Boundary terms in a cluster bound for the Hubbard model with exchange on the dice lattice at n = 2/3

Spin-½ electrons move on an infinite two-dimensional lattice with sites A, B and C in each cell. Each cell's bonds, with the far end's cell offset in brackets, are A–B, B–A(1,0), C–A(1,0), B–A(0,1), C–A(0,1), C–A(1,1). Coordination numbers are 6 for A, and 3 for B and C.

  H = Σ_bonds [−t T_ij + J S_i·S_j] + Σ_sites U d_i,

with T_ij = Σ_σ (c†_iσ c_jσ + h.c.), n_i = n_i↑ + n_i↓, d_i = n_i↑ n_i↓ and S_i the spin at i. Here t = 1, J = −0.4 and U = 8. There are n = 2/3 electrons per site, or 2 per cell, and e is the ground-state energy per site.

Take the cluster A00 B00 C00 A01 A10 A11, with sites numbered 1 to 6 in that order. Sites are named by position, so B10 is site B of cell (1,0). Which equalities between the means of equivalent operators raise its lower bound on e most, once the weights of H's own terms are optimized?

Bounds are rounded outwards (lower ones down, upper ones up). Gaps and percentages come from the printed numbers.

Averaging a ground state over the lattice's symmetries keeps its energy and gives equivalent terms equal means. The equivalent sites are B ~ C. So if a cluster operator h has the same total coefficient, for each type of term, as one cell of H − μ Σ n_i, then 3e − 2μ = ⟨h⟩, which is at least the lowest level λ of h over all sectors of particle number and Sᶻ. Each bound has its own best μ, and a cluster's means refer to a mixture of the lowest states of h with the right density. The cluster has the bonds 12 24 25 34 35 36. Equal weights give
  h = −(T_12 + T_24 + T_25 + T_34 + T_35 + T_36) + 2(d_1 + d_4 + d_5 + d_6) + 8(d_2 + d_3) − 0.4(S_1·S_2 + S_2·S_4 + S_2·S_5 + S_3·S_4 + S_3·S_5 + S_3·S_6) − μ[0.25(n_1 + n_4 + n_5 + n_6) + (n_2 + n_3)],
and e ≥ −1.4145 at μ ≈ 0.71. The largest sector has 400 states. Some of the means that should agree are (uncertified)
  T_12 1.021, T_24 0.833;
  S_1·S_2 −0.177, S_2·S_4 −0.100;
  n_1 0.785, n_4 0.549.
The optimized weights, at μ = 1.06, round to
  h = −1.11(T_12 + T_36)/2 − 4.89(T_24 + T_25 + T_34 + T_35)/4 − 0.4(S_1·S_2 + S_3·S_6)/2 − 2(S_2·S_4 + S_2·S_5 + S_3·S_4 + S_3·S_5)/4 + 1.4(d_1 + d_6)/2 + 6.6(d_4 + d_5)/2 + 16(d_2 + d_3)/2 + 0.3(n_1 + n_6)/2 − 1.36(n_4 + n_5)/2 − 2.12(n_2 + n_3)/2.
With 0, 1, 2, … electrons the lowest levels are about 0.00, −3.37, −5.82, −6.171, −6.169, −6.04, −5.59, −4.78, −3.51, −1.36, 2.31, 9.56, 17.64. The proved minimum gives e ≥ [−6.1708 + 1.06 × 2]/3 ≥ −1.3503. A separate certificate, not shown, has less rounded coefficients, and its own minimum over all particle numbers gives −1.3499.

Upper bounds come from trial states. Uncorrelated sites, filled at random so as to minimize just the on-site terms, have energy 0. A Hartree–Fock state (local spins up to 0.36, a net spin of 0.02 per site) gives e ≤ −0.8350. Separate strips holding 5/6 of the bonds, in matrix-product states of bond dimension 120, give e ≤ −0.8537. A gap is the distance from a lower bound to −0.8537, relative to the energy 0.8537 gained over the uncorrelated sites.

If operators F and G are equivalent in the lattice, a multiple of F − G may be added to h, and the best one forces ⟨F⟩ = ⟨G⟩. Below, operators are averaged over the permutations generated by (4 5) and (1 6)(2 3). We write X_ij = Σ_σ (c†_iσ c_jσ + h.c.) n_i,−σ, Y_ij = Σ_σ (c†_iσ c_jσ + h.c.)(n_i,−σ − n_j,−σ)², S_ij = ½ c†_i σ c_j + h.c. (σ being the Pauli matrices) and R_kij = c†_k↑ c†_k↓ (c_i↓ c_j↑ + c_j↓ c_i↑) + h.c. For the five types of operator whose means disagree most, among simple ones on up to three orbitals, imposing just the most violated relation gives
  T_45 − T_14, with mean 0.862: e ≥ −1.3056;
  n_2 T_45 − n_2 T_14, with mean 0.626: e ≥ −1.3090;
  n_1 T_45 − n_4 T_15, with mean 0.538: e ≥ −1.3132;
  Y_45 − Y_14, with mean 0.416: e ≥ −1.3133;
  X_45 − X_41, with mean 0.209: e ≥ −1.3080.
Each step below makes such trials and keeps the best, reoptimizing all coefficients. An arrow is a translation, and ~ another symmetry.
step | F | G | their sites | ⟨F⟩, ⟨G⟩ before | both after | lower bound | its rise as a share of the starting gap
1 | T_45 | T_14 | A01 A10 ~ A00 A01 | 1.023, 0.161 | 0.259 | −1.3056 | 8.9%
2 | X_45 | X_41 | A01 A10 ~ A01 A00 | 0.133, 0.095 | 0.109 | −1.3007 | 1.0%
3 | R_412 | R_425 | A01 A00 B00 ~ A01 B00 A10 | 0.079, 0.047 | 0.057 | −1.2949 | 1.2%
4 | n_1 T_45 | n_4 T_15 | A00 A01 A10 ~ A01 A00 A10 | 0.236, 0.162 | 0.169 | −1.2915 | 0.7%
5 | n_4 T_12 | n_4 T_25 | A01 A00 B00 ~ A01 B00 A10 | 0.563, 0.530 | 0.539 | −1.2881 | 0.7%
6 | R_145 | R_415 | A00 A01 A10 ~ A01 A00 A10 | 0.020, −0.018 | −0.006 | −1.2846 | 0.7%
7 | R_124 | R_425 | A00 B00 A01 ~ A01 B00 A10 | 0.070, 0.055 | 0.058 | −1.2837 | 0.2%
8 | S_4·S_25 | S_4·S_12 | A01 B00 A10 ~ A01 A00 B00 | −0.065, −0.092 | −0.070 | −1.2822 | 0.3%
9 | n_1 T_24 | n_4 T_12 | A00 B00 A01 ~ A01 A00 B00 | 0.540, 0.528 | 0.536 | −1.2813 | 0.2%

At step 2 the largest mismatch, 0.057 between n_1 T_45 and n_4 T_15, would have gained 0.0023, against 0.0049 for the one kept.

Optimizing the weights of H's terms imposes 4 relations and gives −1.3499. Whole families, with P_ij = c†_i↑ c†_i↓ c_j↓ c_j↑ + h.c., add to that:
family | more relations | lower bound | share of that gap closed
+ n_k T_ij | 4 | −1.3037 | 9.3%
+ X_ij | 4 | −1.3043 | 9.2%
+ S_k·S_ij | 4 | −1.3053 | 9.0%
+ T_ij | 1 | −1.3056 | 8.9%
+ Y_ij | 2 | −1.3127 | 7.5%
+ d_k T_ij | 4 | −1.3143 | 7.2%
+ R_kij | 4 | −1.3171 | 6.6%
+ S_i·S_j | 1 | −1.3252 | 5.0%
+ n_k S_i·S_j | 4 | −1.3259 | 4.8%
+ P_ij | 2 | −1.3362 | 2.8%
+ n_i d_j | 4 | −1.3379 | 2.4%
+ d_k S_i·S_j | 4 | −1.3396 | 2.1%
+ n_i n_j | 2 | −1.3449 | 1.0%
+ n_k n_i n_j | 1 | −1.3487 | 0.2%
+ d_i d_j | 2 | −1.3496 | 0.1%
+ the families on up to two orbitals together | 18 | −1.2892 | 12%
+ the families on up to three orbitals together | 43 | −1.2729 | 16%
The first eight families' largest mismatches at the optimized weights are n_2 T_45 0.592 against n_2 T_14 −0.034; X_45 0.243 against X_41 0.034; S_4·S_12 −0.050 against S_4·S_25 −0.253; T_45 1.023 against T_14 0.161; Y_45 0.491 against Y_14 0.075; d_1 T_45 0.028 against d_4 T_15 −0.001; R_425 0.172 against R_124 0.058; S_1·S_4 0.008 against S_4·S_5 −0.198.
The last row took 2 s from a warm start, and the nine chosen relations reach 89% of its gain over their starting point.

The gap 0.4192 of the best bound splits among the terms of H by the difference of their uncertified means:
term | coefficient per site | mean in the bound | in the best trial state | part of the gap
d_i on A | 8/3 | 0.04807 | 0.02918 | −0.0504
d_i on B and C | 16/3 | 0.02620 | 0.00928 | −0.0902
T_ij | −2 | 0.80933 | 0.50925 | 0.6002
S_i·S_j | −0.8 | −0.09733 | −0.04677 | −0.0404

Result: −1.2729 ≤ e ≤ −0.8537, a gap of 49%. The lower bound comes from adding the families on up to three orbitals together, by a separate certificate that is not shown. The best mean-field energy found, −0.8350, is too high by 0.0187 to 0.4379.